Anticommutation bounds for Ising bonds with mixed axes on a butterfly with four outer sites

With Pauli matrices X, Y, Z on 8 sites, H is the sum of
XᵢXⱼ on i–j = 1–2, 1–3, 1–4, 2–3, 2–4
2ZᵢZⱼ on i–j = 1–5, 1–6, 2–7, 2–8, 3–5, 3–7, 4–6, 4–8
Bound its lowest eigenvalue E₀.

Bounds, including those on the stars' eigenvalues, are rounded outwards (lower ones down, upper ones up). Percentages come from the printed bounds.

The 13 terms alone give E₀ ≥ −5×1 − 8×2 = −21. If strings P anticommute in pairs, (Σ cP)² = Σ c². Split H into such groups, and add up their minima:
  X₁X₂ + 2Z₁Z₆ ≥ −√5
  X₁X₃ + 2Z₁Z₅ ≥ −√5
  X₁X₄ + 2Z₄Z₆ ≥ −√5
  X₂X₃ + 2Z₃Z₇ ≥ −√5
  X₂X₄ + 2Z₄Z₈ ≥ −√5
  2Z₂Z₇ ≥ −2
  2Z₂Z₈ ≥ −2
  2Z₃Z₅ ≥ −2
So E₀ ≥ −5×√5 − 3×2 ≥ −17.181.

Halving some terms between two groups does better:
  0.5X₁X₂ + 2Z₁Z₅ ≥ −√4.25
  0.5X₁X₂ + 2Z₂Z₇ ≥ −√4.25
  X₁X₃ + 2Z₃Z₅ ≥ −√5
  0.5X₁X₄ + 2Z₁Z₆ ≥ −√4.25
  0.5X₁X₄ + 2Z₄Z₆ ≥ −√4.25
  0.5X₂X₃ + 2Z₂Z₈ ≥ −√4.25
  0.5X₂X₃ + 2Z₃Z₇ ≥ −√4.25
  X₂X₄ + 2Z₄Z₈ ≥ −√5
So E₀ ≥ −6×√4.25 − 2×√5 ≥ −16.842.

Or split H into stars, each with half of each of one site's bonds. Their lowest eigenvalues are at least −2.501 for {1,2}, −2.237 for {3,4} and −2 for {5,6,7,8}, so E₀ ≥ −17.476.

From above, take a stabilizer state with Z₁Z₅ = Z₁Z₆ = Z₂Z₇ = Z₂Z₈ = Z₃Z₅ = Z₃Z₇ = Z₄Z₆ = −1. Then Z₄Z₈ = Z₁Z₅·Z₁Z₆·Z₂Z₇·Z₂Z₈·Z₃Z₅·Z₃Z₇·Z₄Z₆ = −1. The other 5 terms average 0, as each anticommutes with one of these (X₁X₂ with Z₁Z₅, X₁X₃ with Z₁Z₅, X₁X₄ with Z₁Z₅, X₂X₃ with Z₂Z₇, X₂X₄ with Z₂Z₇). So E₀ ≤ −8×2 = −16.

Diagonalization certifies −16.27280 ≤ E₀ ≤ −16.27279. Relative to that upper bound, the groups are 3.5% off, the stars 7.4% and the stabilizer state 1.7%. A moment bound minimizes ⟨H⟩ requiring only ⟨O†O⟩ ≥ 0, for O in the span of 1 and:
  the 24 single Paulis (16 moments after symmetry): E₀ ≥ −19.001, 17% off
  the 13 terms, knowing only which anticommute (Lovász): E₀ ≥ −16.764, 3.0% off
  the terms, with their true products (21 moments): E₀ ≥ −16.349, 0.47% off
  + all strings on a site or bond (77 moments): E₀ ≥ −16.27280, <0.001% off
  + products of touching terms (99 moments): E₀ ≥ −16.27280, <0.001% off
  + products of any two terms (146 moments, 0.1 s): E₀ ≥ −16.27280, <0.001% off

Uncertified means of each type of term:
term | Lovász | last relaxation | a ground state
XX | −0.298 | −0.103 | −0.103
ZZ | −0.954 | −0.985 | −0.985